Certifying the spin gap of the cation of divinyl ether in the Hubbard model

The neutral parent is C₄H₆O, with the SMILES C=COC=C. Its five heavy atoms, numbered in that order, have one π orbital each, and the four bonds are 1–2–3–4–5. The Hamiltonian is H = −t Σ hᵢⱼ + Σ εᵢnᵢ + U Σ nᵢ↑nᵢ↓, where hᵢⱼ = Σσ (c†ᵢσ cⱼσ + h.c.) hops along a bond. Here t = 1 and U = 3, so energies are in units of t. The site energy εᵢ is −3.5 on oxygen 3, and 0 elsewhere.

For five π electrons in this finite lattice model, E(S) is the lowest energy with total spin S. Which spin lies lowest, and by how much?

Bounds are rounded outwards (lower ones down, upper ones up, after a tiny safety margin that can shift even round values). Gaps and percentages come from the rounded numbers.

The Hückel levels are −4.029, −1, −0.704, 1 and 1.233, so five free electrons leave an open shell, with one in the orbital at −0.704. Atom by atom, the frontier orbital is (0.56, 0.39, −0.28, 0.39, 0.56) at −0.704.

S | multiplets | free electrons | E(S) ≤ (numerical eigenvector)
1/2 | 75 | −10.76 | −7.304
3/2 | 24 | −8.76 | −6.261
5/2 | 1 | −3.50 | −3.499

The trial states suggest Δ = E(3/2) − E(1/2) ≈ 1.043, but a positive lower bound on Δ needs a lower bound on E(3/2) above −7.304. We minimize ⟨H⟩ over moments for which ⟨A†B⟩ is a positive semidefinite matrix, and verify the dual solution in interval arithmetic. The sector enters as ⟨A†Z⟩ = 0 for Z = Σnᵢ − 5 and the total Sᶻ − S and S⁺, which annihilate a multiplet's top state. Operators that lead to an impossible sector are set to annihilate the state. Moments are averaged over the symmetry (1↔5, 2↔4). Rung 0 draws A and B from 1, cᵢσ, nᵢ, nᵢ↑nᵢ↓, cᵢ↑cᵢ↓ and the spins Sᵢ, and each later rung adds a family, all together with adjoints, spin-rotated images and i ↔ j.

rung | added | moments | seconds | E(1/2) ≥ | E(3/2) ≥ | Δ ≥ | Δ ≤
0 | – | 81 and 81 | 0.2 | −9.012 | −7.012 | 0.292 | 2.751
1 | nᵢ↓cᵢ↑ on the 5 atoms | 113 and 113 | 0.2 | −7.622 | −6.386 | 0.918 | 1.361
2 | Sᶻᵢcⱼ↑ + S⁻ᵢcⱼ↓ on the 4 bonds | 191 and 191 | 0.4 | −7.375 | −6.274 | 1.030 | 1.114
3 | Sᶻᵢcₖ↑ + S⁻ᵢcₖ↓ on the 3 pairs i, k two bonds apart | 277 and 277 | 0.8 | −7.351 | −6.268 | 1.036 | 1.090
4 | c†ᵢσ cⱼσ′ and cᵢσ cⱼσ′ on the 4 bonds | 357 and 357 | 1.1 | −7.344 | −6.264 | 1.040 | 1.083
5 | nᵢcⱼ↑ on the 4 bonds | 462 and 462 | 2.1 | −7.324 | −6.262 | 1.042 | 1.063
6 | c†ⱼ↓cᵢ↑cᵢ↓ on the 4 bonds | 590 and 590 | 3.0 | −7.312 | −6.262 | 1.042 | 1.051

Rung 0 is the first to prove Δ > 0, and the last bracket is 0.86% as wide as the expected gap. For the other spins, a certified diagonalization gives E(5/2) ≥ −3.501. So the ground state is a doublet, and these bounds put every other spin at least 1.042 higher. Here the sectors are small enough for verified Cholesky factorizations of H − E. With the numerical eigenvectors they give −7.3048 ≤ E(1/2) ≤ −7.3047 and −6.2618 ≤ E(3/2) ≤ −6.2617, so 1.0429 ≤ Δ ≤ 1.0431. The differences of each rung's two lower bounds, 1.236, 1.101, 1.083, 1.080, 1.062 and 1.050 from rung 1 on, are only estimates. At rung 6, a rotation-invariant mixture with only ⟨S²⟩ ≥ 15/4 has 279 moments and gives E(3/2) ≥ −6.623, a loss of 0.361. Keeping Sᶻ = 3/2 but dropping the condition on S⁺ gives −6.262, with no loss at these digits.

Some uncertified moments at rung 6, beside the symmetry-averaged trial states', are:

moment | S = 1/2, optimum | S = 1/2, trial | S = 3/2, optimum | S = 3/2, trial
⟨Sᶻ₁⟩ | 0.226 | 0.226 | 0.444 | 0.444
⟨Sᶻ₂⟩ | −0.020 | −0.021 | 0.293 | 0.293
⟨Sᶻ₃⟩ | 0.087 | 0.090 | 0.024 | 0.024
⟨h₁₂⟩ | 1.253 | 1.259 | 0.406 | 0.406
⟨h₂₃⟩ | 0.970 | 0.964 | 0.975 | 0.975
electrons per orbital at −4.029 | 1.921 | 1.921 | 1.925 | 1.925
electrons per orbital at −1.000 | 1.821 | 1.823 | 1.012 | 1.012
electrons per orbital at −0.704 | 0.977 | 0.980 | 0.973 | 0.973
electrons per orbital at 1.000 | 0.159 | 0.156 | 0.987 | 0.987
electrons per orbital at 1.233 | 0.122 | 0.120 | 0.102 | 0.102